Ising model on the Shastry–Sutherland lattice, with J₁, J₂, J₅ and h

The infinite Shastry–Sutherland lattice has sites (1,−2), (−2,−1), (2,1), (−1,2), repeated with periods (6,0) and (0,6), with metric R² = x² + y². Each site has a spin σ = ±1, and H = Σ J σᵢσⱼ − Σ h σᵢ, counting each pair once, with couplings labelled by symmetry class.

class | R² | example | pairs per site
1 | 8 | (4,−1) to (2,1) | 1/2
2 | 10 | (2,1) to (−1,2) | 2
5 | 34 | (1,−2) to (−4,1) | 2

Bound the ground-state energy per site, E₀, for (J₁, J₂, J₅, h) = (3, 1, −1, 1), (3, 1, −2, 1), (3, −1, 1, 1), (4, −3, 1, 1), (4, 1, 1, 5), (6, 1, 1, 2), (−5, −4, 5, 7) and (−4, −2, 1, 1).

With spatial averages M = ⟨σ⟩ and C = ⟨σᵢσⱼ⟩, the energy per site is E = (1/2)J₁C₁ + 2J₂C₂ + 2J₅C₅ − hM. An inequality that holds in every state of a small cluster can be averaged over all the cluster's symmetry images. That makes it a linear constraint on these moments in any configuration, periodic or not. Below, a, b, c, … are the values on a cluster's sites, in order, and brackets give the classes of their pairs. Each step adds a constraint that the last optimum violates, and minimizes E again. The steps were picked from a wider search, with the final certificate known.

For (3, 1, −1, 1), E = −M + (3/2)C₁ + 2C₂ − 2C₅. Term by term, E ≥ −13/2 at the moments (M, C₁, C₂, C₅) = (1, −1, −1, 1).
On the pair a (4,−1), b (2,1) [in class 1], L₁ = ⟨(1−a)(1−b)⟩ = 1 − 2M + C₁ ≥ 0. It was −2 at the last optimum; now linear programming gives E ≥ −11/2 at (0, −1, −1, 1).
On the triangle a (4,−1), b (−1,2), c (1,4) [bc in class 1; ab, ac in 5], ⟨(b+c−a)²⟩ = 3 + 2C₁ − 4C₅ ≥ 1, as the sum is odd, so L₂ = 1 + C₁ − 2C₅ ≥ 0. It was −2; now E ≥ −7/2 at (1, 1, −1, 1).
On (2,1), (−1,2) [in class 2], L₃ = ⟨(1−a)(1−b)⟩ = 1 − 2M + C₂ ≥ 0. It was −2, but (0, −1, −1, 0) still reaches −7/2.
On (2,1), (−1,2), (1,4) [bc in 1; ab, ac in 2], (a+b+c)² ≥ 1 gives L₄ = 1 + C₁ + 2C₂ ≥ 0. It was −2; now E ≥ −5/2 at (0, 1, −1, 1).
On (4,−1), (2,1), (−1,2) [ab in 1; bc in 2; ac in 5], (b+c−a)² ≥ 1 gives L₅ = 1 − C₁ + C₂ − C₅ ≥ 0. It was −2; now E ≥ −9/4 at (1/4, 0, −1/2, 1/2).
On a (4,−1), b (2,1), c (−1,2), d (1,4) [ab, cd in 1; bc, bd in 2; ac, ad in 5], ⟨(b+c+d−a−1)²⟩ = 5 − 4M + 4C₂ − 4C₅ ≥ 1, so L₆ = 1 − M + C₂ − C₅ ≥ 0. It was −1/4; now E ≥ −13/6 at (1/3, −1/3, −1/3, 1/3).
The certificate is E + 13/6 = (5/6)L₂ + (1/3)L₃ + (2/3)L₄ + (1/3)L₆, in which no term is negative. From above, a search of periodic cells suggests σ = −1 only where y ≡ 1, 5 mod 9 (12-site cell). Per cell 4 of 6, 16 of 24 and 8 of 24 pairs are antiparallel, which matches the optimum, so E₀ = −13/6.
Relative to the ordering energy (a uniformly random configuration’s energy minus this one’s), 13/6, the gap went 200%, 154%, 62%, 62%, 15%, 3.8%, 0, and dropping one constraint reopens it to 62% (L₂), 62% (L₄) or 3.8% (L₆). Dropping just L₃ costs nothing. As C₅ = 1/3 − (1/6)L₂ + (1/3)L₃ + (1/6)L₄ − (2/3)L₆, any configuration within ε of E₀ has 1/3 − 2ε ≤ C₅ ≤ 1/3 + ε.

For (3, 1, −2, 1), E = −M + (3/2)C₁ + 2C₂ − 4C₅. With L₁ to L₆, E ≥ −3 at (0, 0, −1/2, 1/2).
The certificate is E + 3 = (11/8)L₂ + (3/8)L₄ + (1/4)L₅ + L₆. Take σ = −1 only where y ≡ 1, 4, 8, 11 mod 12 (8-site cell). Per cell 2 of 4, 12 of 16 and 4 of 16 pairs are antiparallel, which matches the optimum, so E₀ = −3.
Relative to the ordering energy, 3, dropping one constraint reopens the gap to 83% (L₂), 17% (L₄), 17% (L₅) or 8.3% (L₆). For general couplings the multipliers are (J₁ − 2J₂ − 6J₅ − 2h)/8 on L₂, (J₁ + 6J₂ + 2J₅ − 2h)/8 on L₄, (2J₂ − J₁ − 2J₅ − 2h)/4 on L₅ and h on L₆. Varying J₅ alone, the proof holds for −7/2 ≤ J₅ ≤ −3/2. Below −7/2 the structure is beaten by σ = +1 everywhere, with moments (1, 1, 1, 1). Above −3/2 it is beaten by σ = −1 only where y ≡ 1, 5 mod 9 (12-site cell), with moments (1/3, −1/3, −1/3, 1/3).

For (3, −1, 1, 1), E = −M + (3/2)C₁ − 2C₂ + 2C₅. With L₁ to L₆, E ≥ −11/2 at (0, −1, 1, −1).
On the sites of L₄, (b+c−a)² ≥ 1 gives L₇ = 1 + C₁ − 2C₂ ≥ 0. It was −2; now E ≥ −7/2 at (1, 1, 1, −1).
On (1,−2), (−4,1) [in class 5], L₈ = ⟨(1−a)(1−b)⟩ = 1 − 2M + C₅ ≥ 0. It was −2, but (0, −1, 0, −1) still reaches −7/2.
On the sites of L₂, (a+b+c)² ≥ 1 gives L₉ = 1 + C₁ + 2C₅ ≥ 0. It was −2; now E ≥ −5/2 at (0, 1, 1, −1).
On the sites of L₅, (a−b+c)² ≥ 1 gives L₁₀ = 1 − C₁ − C₂ + C₅ ≥ 0. It was −2; now E ≥ −9/4 at (1/4, 0, 1/2, −1/2).
On the sites of L₆, ⟨(a−b+c+d−1)²⟩ = 5 − 4M − 4C₂ + 4C₅ ≥ 1, so L₁₁ = 1 − M − C₂ + C₅ ≥ 0. It was −1/4; now E ≥ −13/6 at (1/3, −1/3, 1/3, −1/3).
The certificate is E + 13/6 = (5/6)L₇ + (1/3)L₈ + (2/3)L₉ + (1/3)L₁₁. Take σ = −1 only where y ≡ 1, 2 mod 9 (12-site cell). Per cell 4 of 6, 8 of 24 and 16 of 24 pairs are antiparallel, which matches the optimum, so E₀ = −13/6.
Relative to the ordering energy, 13/6, the gap went 154%, 62%, 62%, 15%, 3.8%, 0, and dropping one constraint reopens it to 62% (L₇), 62% (L₉) or 3.8% (L₁₁). Dropping just L₈ costs nothing. The simpler choice of σ = −1 only where y ≡ 1, 2, 10, 11 mod 12 (8-site cell) has moments (0, 0, 1/2, −1/2), so the certificate's nonzero term is L₈ = 1/2, and it lies (1/3)·(1/2) = 1/6 above the lower bound.

For (4, −3, 1, 1), E = −M + 2C₁ − 6C₂ + 2C₅. With L₁ to L₁₁, E ≥ −4 at (0, 0, 1/2, −1/2).
The certificate is E + 4 = (9/4)L₇ + (1/4)L₉ + (1/2)L₁₀ + L₁₁. Take σ = −1 only where y ≡ 1, 2, 10, 11 mod 12 (8-site cell). Per cell 2 of 4, 4 of 16 and 12 of 16 pairs are antiparallel, which matches the optimum, so E₀ = −4.
Relative to the ordering energy, 4, dropping one constraint reopens the gap to 100% (L₇), 8.3% (L₉), 25% (L₁₀) or 6.3% (L₁₁). For general couplings the multipliers are (J₁ − 6J₂ − 2J₅ − 2h)/8 on L₇, (J₁ + 2J₂ + 6J₅ − 2h)/8 on L₉, (2J₅ − J₁ − 2J₂ − 2h)/4 on L₁₀ and h on L₁₁. Varying h alone, the proof holds for 0 ≤ h ≤ 2. Above 2 the structure is beaten by σ = +1 everywhere, with moments (1, 1, 1, 1).

For (4, 1, 1, 5), E = −5M + 2C₁ + 2C₂ + 2C₅. With L₁ to L₁₁, E ≥ −11/3 at (1/3, −1/3, −1/3, −1/3).
On the sites of L₆, ⟨(a+b+c+d−1)²⟩ = 5 − 8M + 4C₁ + 4C₂ + 4C₅ ≥ 1, so L₁₂ = 1 − 2M + C₁ + C₂ + C₅ ≥ 0. It was −2/3; now E ≥ −5/2 at (1/2, 0, 0, 0).
The certificate is E + 5/2 = (1/4)L₁ + (1/4)L₃ + (1/4)L₈ + (7/4)L₁₂. Take σ = −1 only where x − y ≡ 1 mod 3 (4-site cell). Per cell 1 of 2, 4 of 8 and 4 of 8 pairs are antiparallel, which matches the optimum, so E₀ = −5/2.
Relative to the ordering energy, 5/2, the gap went 47%, 0, and dropping one constraint reopens it to 6.7% (L₁), 4.0% (L₃), 4.0% (L₈) or 47% (L₁₂). As C₂ = −(1/2)L₁ + (1/2)L₃ − (1/2)L₈ + (1/2)L₁₂, any configuration within ε of E₀ has −2ε ≤ C₂ ≤ 2ε.

For (6, 1, 1, 2), E = −2M + 3C₁ + 2C₂ + 2C₅. With L₁ to L₁₂, E ≥ −3 at (0, −1, 0, 0).
The certificate is E + 3 = (1/2)L₄ + (1/2)L₉ + L₁₂ + (1 + C₁). Take σ = −1 only where x ≡ 2 mod 3 (4-site cell). Per cell 2 of 2, 4 of 8 and 4 of 8 pairs are antiparallel, which matches the optimum, so E₀ = −3.
Relative to the ordering energy, 3, dropping one constraint reopens the gap to 33% (L₄) or 33% (L₉). Dropping just L₁₂ costs nothing. For general couplings the multipliers are (4J₂ − h)/4 on L₄, (4J₅ − h)/4 on L₉, h/2 on L₁₂ and (J₁ − 2J₂ − 2J₅)/2 on (1 + C₁). Varying J₅ alone, the proof holds for 1/2 ≤ J₅ ≤ 2. Above 2 the structure is beaten by σ = −1 only where x ≡ 1 mod 2 (4-site cell), with moments (0, 1, −1, −1).

For (−5, −4, 5, 7), E = −7M − (5/2)C₁ − 8C₂ + 10C₅. With L₁ to L₁₂, E ≥ −19/2 at (1/5, 1/5, 1/5, −3/5).
On (−1,−4), (2,1), (1,4) [bc in 2; ab in 5; ac in a further class 8, with R² = 68], (a+b−c)² ≥ 1 gives 1 − C₂ + C₅ − C₈ ≥ 0. On the square a (−1,−4), b (4,−1), c (−4,1), d (1,4) [ab, ac, bd, cd in 5; ad, bc in 8], ⟨(a+b+c+d−1)²⟩ = 5 − 8M + 8C₅ + 4C₈ ≥ 1, so 1 − 2M + 2C₅ + C₈ ≥ 0. Adding these two cancels C₈ and leaves L₁₃ = 2 − 2M − C₂ + 3C₅ ≥ 0. It was −2/5; now E ≥ −55/6 at (1/3, 1/3, 1/3, −1/3).
The certificate is E + 55/6 = (1/3)L₈ + (5/2)L₁₀ + (14/3)L₁₁ + (5/6)L₁₃. Take σ = −1 only where x − y ≡ 0, 4, 5 mod 9 (12-site cell). Per cell 2 of 6, 8 of 24 and 16 of 24 pairs are antiparallel, which matches the optimum, so E₀ = −55/6.
Relative to the ordering energy, 55/6, the gap went 3.6%, 0, and dropping one constraint reopens it to 1.5% (L₈), 47% (L₁₀), 10% (L₁₁) or 3.6% (L₁₃). The simpler choice of σ = −1 only where y ≡ 1, 2, 10, 11 mod 12 (8-site cell) has moments (0, 0, 1/2, −1/2), so the certificate's nonzero term is L₈ = 1/2, and it lies (1/3)·(1/2) = 1/6 above the lower bound.

For (−4, −2, 1, 1), E = −M − 2C₁ − 4C₂ + 2C₅. With L₁ to L₁₃, E ≥ −5 at (1, 1, 1, 1).
The certificate is E + 5 = (1/2)L₈ + (3/2)L₁₀ + (1/2)(1 − C₁) + (5/2)(1 − C₂). Take σ = +1 everywhere. Per cell 0 of 2, 0 of 8 and 0 of 8 pairs are antiparallel, which matches the optimum, so E₀ = −5.
Relative to the ordering energy, 5, dropping one constraint reopens the gap to 40% (L₁₀). Dropping just L₈ costs nothing. As C₅ = 1 + L₁₀ − (1 − C₁) − (1 − C₂), and C₅ ≤ 1 always, any configuration within ε of E₀ has 1 − 2ε ≤ C₅ ≤ 1.

The searches whose results were kept took 0.5 s.